A two-dimensional acceptor with heavy–light hole mixing

In effective atomic units H = ½p² + 0.3[(p_x² − p_y²)σ_x + 2p_xp_yσ_y] − 2σ_z − 1/r, with Pauli matrices σ for the two hole subbands. Enclose E, the second level with F_z = L_z + σ_z = −1, in the 2D continuum.

Bounds are rounded outwards (lower ones down, upper ones up), and each ε up to which W ≥ 0 is proved is rounded down. Gaps and percentages come from the printed numbers.

The bands' inverse masses are 0.4 and 1.6. At p = 0 the states σ_z = 1, −1 have energies −2 and 2, so the lowest edge is E₀ = −2. The kinetic energy is ½p·Gp for a 4×4 matrix G, whose symmetric choice has eigenvalues −0.2, 1 (×2) and 2.2. The momenta commute, so 0.6iε_abσ_z can be added to G_ab for free, which makes them 0.4 (×3) and 2.8.

The kinetic energy is at least 0.2p², and the sector's second Coulomb level has n = 3/2, so E ≥ −1/(2·0.4·1.5²) − 2 ≥ −2.55556.

To prove E ≥ ε, show that H − ε has at most one negative eigenvalue. For a share t of the kinetic energy, write H − ε = [t(p² + λ²)/2 − 1/r] + W. The bracket is diagonal in the Sturmians, which are Coulomb functions with the common exponent λ and ⟨1/r⟩ = 1. Its entries are tλn − 1, with n = radial nodes + |m| + ½, so only the first few are negative. W is a sum of squares ‖Xψ‖². Projecting each Xψ on a few Sturmians can only lower it, and leaves a finite matrix (Bazley–Fox).

Take t = 0.39, λ = 1.45 and ε = −2.40999, so that W = ½p·(G − 0.39)p + diag(0.0000025, 4.0000025). Drop the last term, which is positive. Let c₁ to c₁₀ be ψ's coefficients on (n, m, spin) = (1/2, 0, ↓), (3/2, 0, ↓), (5/2, 0, ↓), (5/2, −2, ↑), (7/2, 0, ↓), (7/2, −2, ↑), (9/2, 0, ↓), (9/2, −2, ↑), (11/2, 0, ↓), (11/2, −2, ↑). The bracket is nonnegative on all others, and on these it gives
  −0.71725c₁² − 0.15175c₂² + 0.41375c₃² + 0.41375c₄² + 0.97925c₅² + 0.97925c₆² + 1.54475c₇² + 1.54475c₈² + 2.11025c₉² + 2.11025c₁₀².
Projected on n ≤ 9/2, the term in p·(G − t)p adds
  0.2064(c₁ + (6/7)c₂ − (5/14)c₃ − 2.151c₄ − (1/2)c₅ − (15√30/61)c₆ − (9/14)c₇ − 0.9998c₈ − (5/14)c₉ − 0.5091c₁₀)²
  + 0.3791(c₂ + (3/4)c₃ + (15√6/122)c₄ − (7/12)c₅ − 1.571c₆ − (3/4)c₇ − 1.166c₈ − (5/12)c₉ − 0.5939c₁₀)²
  + 0.4975(c₃ + (10√6/61)c₄ + (5/9)c₅ + 0.2993c₆ − c₇ − (30√10/61)c₈ − (5/9)c₉ − 0.7919c₁₀)²
  + 0.03563(c₄ + 0.4228c₆ − 0.06333c₈ − 0.03225c₁₀)²
  + 0.4914(c₅ + (6√30/61)c₆ − c₉ − (6√210/61)c₁₀)²
  + 0.04079(c₆ + 0.4609c₈ − 0.07626c₁₀)²
  + 0.04018(c₈ + (√21/7)c₁₀)²
  + 0.02151(c₁₀)².
The sum has the diagonal −0.511, 0.379, 1.15, 1.52, 1.80, 2.52, 2.34, 3.52, 2.85, 3.65. Eliminating c₁₀ down to c₁ gives the pivots 3.65, 2.54, 3.18, 1.88, 2.31, 1.34, 1.41, 0.652, 0.018, −0.717. With only one negative pivot, E ≥ −2.40999.

Now every square is projected on n ≤ N + 1. The upper bound is Rayleigh–Ritz's on n ≤ N, with its own λ, and both are checked in interval arithmetic.
N | functions | λ | t | lower | upper | gap/binding | seconds, given λ
3/2 | 2 | 0.65 | 0.39 | −2.09 | 1.8 | 88 | 0.06
5/2 | 4 | 0.5 | 0.39 | −2.09 | 0.1 | 50 | 0.05
9/2 | 8 | 0.6 | 0.39 | −2.082 | −2.0417 | 0.91 | 0.05
13/2 | 12 | 0.6 | 0.39 | −2.081 | −2.0419 | 0.89 | 0.05
19/2 | 18 | 0.6 | 0.39 | −2.080 | −2.0424 | 0.85 | 0.05
27/2 | 26 | 0.6 | 0.39 | −2.077 | −2.0430 | 0.77 | 0.05
39/2 | 38 | 0.6 | 0.36 | −2.069 | −2.0437 | 0.57 | 0.06
55/2 | 54 | 0.5 | 0.395 | −2.0496 | −2.04401 | 0.13 | 0.07
79/2 | 78 | 0.5 | 0.37 | −2.0463 | −2.04411 | 0.050 | 0.09
111/2 | 110 | 0.5 | 0.35 | −2.04509 | −2.04414 | 0.022 | 0.1
159/2 | 158 | 0.5 | 0.35 | −2.04454 | −2.04414 | 0.0091 | 0.2
The binding energy obeys 0.04414 ≤ E₀ − E ≤ 0.04454, and relative gaps use its lower end. The earlier lower bounds fall short of the best upper one by 1160% (heaviest mass) and 829% (the worked projection).

At N = 159/2 and λ = 0.5, a small t leaves more Sturmians with tλn < 1, and a large t makes W ≥ 0 fail sooner:
t | 1/(tλ) | W ≥ 0 is proved up to ε = | lower
0.03 | 66.7 | −2.00375 | −2.083
0.09 | 22.2 | −2.01125 | −2.076
0.2 | 10.0 | −2.02500 | −2.0459
0.35 | 5.71 | −2.04375 | −2.04454
0.37 | 5.41 | −2.04625 | −2.04626

The best Ritz function's moments (uncertified) are ⟨1/r⟩ ≈ 0.164, ⟨r⟩ ≈ 14.7, ⟨p²⟩ ≈ 0.269 and ⟨σ_z⟩ ≈ 0.981. The weights of abs(m) = 0 and 2 are 0.0095 and 0.9905.

Other levels, bounded the same way:
sector | level | lower | upper | level − E ≥ | ≤
F_z = 1 | 1 | −4.60078 | −4.60024 | −2.55664 | −2.55570
F_z = 0 | 1 | −2.236883 | −2.236881 | −0.192743 | −0.192341
F_z = 2 | 1 | −2.234306 | −2.234304 | −0.190166 | −0.189764
F_z = −1 | 1 | −2.08614 | −2.08587 | −0.04200 | −0.04133

Varying the coefficient of −σ_z:
coefficient of −σ_z | E₀ | binding at least | at most
0 | 0 | 0.36998 | 0.37014
1 | −1 | 0.080469 | 0.080493
2 | −2 | 0.04414 | 0.04454
4 | −4 | 0.041214 | 0.041216
8 | −8 | 0.040983 | 0.040987